The Neumann gap of a polyomino of 18 squares

· · A · · · ·
· B C D · · ·
· E F G H I J
K L M N O · ·
· · · P Q · ·
· · · R · · ·

With ∂ψ/∂n = 0 on the boundary of these 18 unit squares, the continuum −∇² has λ₁ = 0. Bound λ₂. Where does the comparison with a graph lose?

Bounds are rounded outwards (lower ones down, upper ones up). Widths come from the printed bounds.

Let m be the mean of ψ on a square. Over adjacent pairs, Σ(m − m′)² ≤ ∫|∇ψ|², and the variance within the squares is at most ∫|∇ψ|²/π². Adding the variances between and within them gives 1/λ₂ ≤ 1/a + 1/π², where a is the gap of the squares' graph Laplacian.

Dropping BE, CF, LM, MN, NO and PQ leaves a tree. Join every pair of squares by its path. By Cauchy–Schwarz, 18/a is at most the largest total length of the paths through one link.

link | smaller side | sizes | each side's summed distances to it | total length
FG | EFKLM | 5, 13 | 7, 26 | 5×13 + 13×7 + 5×26 = 286
GH | HIJOQ | 5, 13 | 6, 27 | 5×13 + 13×6 + 5×27 = 278
DG | ABCD | 4, 14 | 5, 29 | 4×14 + 14×5 + 4×29 = 242
EF | EKL | 3, 15 | 3, 40 | 3×15 + 15×3 + 3×40 = 210
CD | ABC | 3, 15 | 2, 43 | 3×15 + 15×2 + 3×43 = 204
GN | NPR | 3, 15 | 3, 32 | 3×15 + 15×3 + 3×32 = 186
EL | KL | 2, 16 | 1, 55 | 2×16 + 16×1 + 2×55 = 158
NP | PR | 2, 16 | 1, 47 | 2×16 + 16×1 + 2×47 = 142
HI | IJ | 2, 16 | 1, 43 | 2×16 + 16×1 + 2×43 = 134
HO | OQ | 2, 16 | 1, 43 | 2×16 + 16×1 + 2×43 = 134
KL | K | 1, 17 | 0, 71 | 17 + 71 = 88
PR | R | 1, 17 | 0, 63 | 17 + 63 = 80
AC | A | 1, 17 | 0, 59 | 17 + 59 = 76
BC | B | 1, 17 | 0, 59 | 17 + 59 = 76
IJ | J | 1, 17 | 0, 59 | 17 + 59 = 76
OQ | Q | 1, 17 | 0, 59 | 17 + 59 = 76
FM | M | 1, 17 | 0, 45 | 17 + 45 = 62

So a ≥ 9/143 and λ₂ ≥ 0.0625. The full Laplacian has the diagonal (1, 2, 4, 2, 3, 4, 4, 3, 2, 1, 1, 3, 3, 4, 3, 3, 2, 1). With 0.226 taken off it, the pivots are 0.774, 1.77, 1.92, 1.25, 1.98, 2.02, 1.71, 2.19, 1.32, 0.015, 0.774, −0.957, 11.3, 4.61, 1.18, 2.55, 0.480, 0.016. Only L's is negative, so a > 0.226 and λ₂ ≥ 0.220. From above, try a bilinear ψ with these corner values:

  ·   · −10 −10   ·   ·   ·   ·
  · −11 −10  −7  −5   ·   ·   ·
  · −11  −9  −5   1  13  21  24
−14 −12  −8  −2   4  11  21  24
−14 −12  −8   1   6   7   ·   ·
  ·   ·   ·   7   7   7   ·   ·
  ·   ·   ·   8   8   ·   ·   ·

Summed from A to R, ∫|∇ψ|² = (36 + 16 + 88 + 208 + 58 + 178 + 270 + 568 + 496 + 54 + 24 + 96 + 360 + 220 + 138 + 136 + 4 + 6)/6 = 1478/3, ∫ψ² = (3096 + 3790 + 2206 + 676 + 3628 + 1384 + 144 + 2170 + 10048 + 18252 + 6096 + 3648 + 828 + 292 + 1824 + 1054 + 1642 + 2028)/36 = 31403/18 and ∫ψ = 0. Without its mean, ψ gives λ₂ ≤ 0.283. On triangles of diameter h, Crouzeix–Raviart elements with Liu's correction, and conforming linear ones, give these lower and upper bounds:

h | edges | lower | upper | width/upper | time
1 | 121 | 0.237 | 0.285 | 17% | 7 ms
1/2 | 458 | 0.250 | 0.269 | 7.1% | 20 ms
1/4 | 1780 | 0.2562 | 0.2632 | 2.7% | 40 ms
1/8 | 7016 | 0.2583 | 0.2611 | 1.1% | 0.2 s (also bounding λ₃ to λ₆)

Test each step on an accurate normalized trial state, of energy 0.2597 (uncertified). Its Σ(m − m′)² is 0.225, which is 87% of that energy. Its means carry 98.0% of the norm, and their Rayleigh quotient on the graph is 0.230, against a ≈ 0.226. The largest jumps in m are 0.21 at HI, 0.20 at GH, 0.16 at MN and 0.14 at IJ.